Ising model on the breathing square lattice, with J₁, J₂, J₃ and Y

The infinite breathing square lattice has sites (0,0), (3,0), (0,3), (3,3), repeated with periods (7,0) and (0,7), with metric R² = x² + y². Each site has a spin σ = ±1, and H = Σ J σᵢσⱼ + Σ Y σᵢσⱼσₖσₗ, counting each pair once, with couplings labelled by symmetry class. Y acts on every image of the square (0,0), (3,0), (0,3), (3,3) (1/4 per site).

class | R² | example | pairs per site
1 | 9 | (0,0) to (3,0) | 1
2 | 16 | (−4,0) to (0,0) | 1
3 | 18 | (0,0) to (3,3) | 1/2

Bound the ground-state energy per site, E₀, for (J₁, J₂, J₃, Y) = (4, −1, 2, 1), (−4, 1, 2, 1) and (−5, −1, 3, 1).

With spatial averages C = ⟨σᵢσⱼ⟩ and U = ⟨σᵢσⱼσₖσₗ⟩, the energy per site is E = J₁C₁ + J₂C₂ + (1/2)J₃C₃ + (1/4)YU. An inequality that holds in every state of a small cluster can be averaged over all the cluster's symmetry images. That makes it a linear constraint on these moments in any configuration, periodic or not. Below, a, b, c, … are the values on a cluster's sites, in order, and brackets give the classes of their pairs. Each step adds a constraint that the last optimum violates, and minimizes E again. The steps were picked from a wider search, with the final certificate known.

For (4, −1, 2, 1), E = 4C₁ − C₂ + C₃ + (1/4)U. Term by term, E ≥ −25/4 at the moments (C₁, C₂, C₃, U) = (−1, 1, −1, −1).
On the right triangle a (0,0), b (3,0), c (0,3) [ab, ac in class 1; bc in 3], ⟨(a+b+c)²⟩ = 3 + 4C₁ + 2C₃ ≥ 1, as the sum is odd, so L₁ = 1 + 2C₁ + C₃ ≥ 0. It was −2 at the last optimum; now linear programming gives E ≥ −17/4 at (−1, 1, 1, −1).
On the square a (0,0), b (3,0), c (0,3), d (3,3), add these lines, whose means follow the arrows:
  −(ad + bc) → −2C₃
  abcd → U
Over 2⁴ states the least sum is −1, so L₂ = 1 − 2C₃ + U ≥ 0. It was −2; now E ≥ −15/4 at (−1, 1, 1, 1).
The certificate is E + 15/4 = (3/2)L₁ + (1/4)L₂ + (1 + C₁) + (1 − C₂), in which no term is negative. From above, a search of periodic cells suggests σ = −1 only where x + y ≡ 0 mod 2 (8-site cell). Per cell 8 of 8, 0 of 8 and 0 of 4 pairs are antiparallel, which matches the optimum, so E₀ = −15/4.
Relative to the ordering energy (a uniformly random configuration’s energy minus this one’s), 15/4, the gap went 67%, 13%, 0, and dropping one constraint reopens it to 67% (L₁) or 13% (L₂). The simpler choice of σ = −1 only where x + y ≡ 3 mod 7 (4-site cell) has moments (−1, −1, 1, 1), so the certificate's nonzero term is 1 − C₂ = 2, and it lies 2 above the lower bound.

For (−4, 1, 2, 1), E = −4C₁ + C₂ + C₃ + (1/4)U. With L₁ and L₂, E ≥ −25/4 at (1, −1, −1, −1).
On the sites of L₁, (b+c−a)² ≥ 1 gives L₃ = 1 − 2C₁ + C₃ ≥ 0. It was −2; now E ≥ −15/4 at (1, −1, 1, 1).
The certificate is E + 15/4 = (1/4)L₂ + (3/2)L₃ + (1 − C₁) + (1 + C₂). Take σ = −1 only where x + y ≡ 0, 3, 6 mod 14 (8-site cell). Per cell 0 of 8, 8 of 8 and 0 of 4 pairs are antiparallel, which matches the optimum, so E₀ = −15/4.
Relative to the ordering energy, 15/4, the gap went 67%, 0, and dropping one constraint reopens it to 13% (L₂) or 67% (L₃). For general couplings the multipliers are Y/4 on L₂, (J₃ + Y)/2 on L₃, −J₁ − J₃ − Y on (1 − C₁) and J₂ on (1 + C₂). Varying Y alone, the proof holds for 0 ≤ Y ≤ 2.

For (−5, −1, 3, 1), E = −5C₁ − C₂ + (3/2)C₃ + (1/4)U. With L₁ to L₃, E ≥ −17/4 at (1, 1, 1, 1).
The certificate is E + 17/4 = (1/4)L₂ + 2L₃ + (1 − C₁) + (1 − C₂). Take σ = +1 everywhere. Per cell 0 of 4, 0 of 4 and 0 of 2 pairs are antiparallel, which matches the optimum, so E₀ = −17/4.
Relative to the ordering energy, 17/4, dropping one constraint reopens the gap to 12% (L₂) or 82% (L₃). As U = 1 + L₂ + 2L₃ − 4(1 − C₁), and U ≤ 1 always, any configuration within ε of E₀ has 1 − 4ε ≤ U ≤ 1.

The searches whose results were kept took 0.4 s.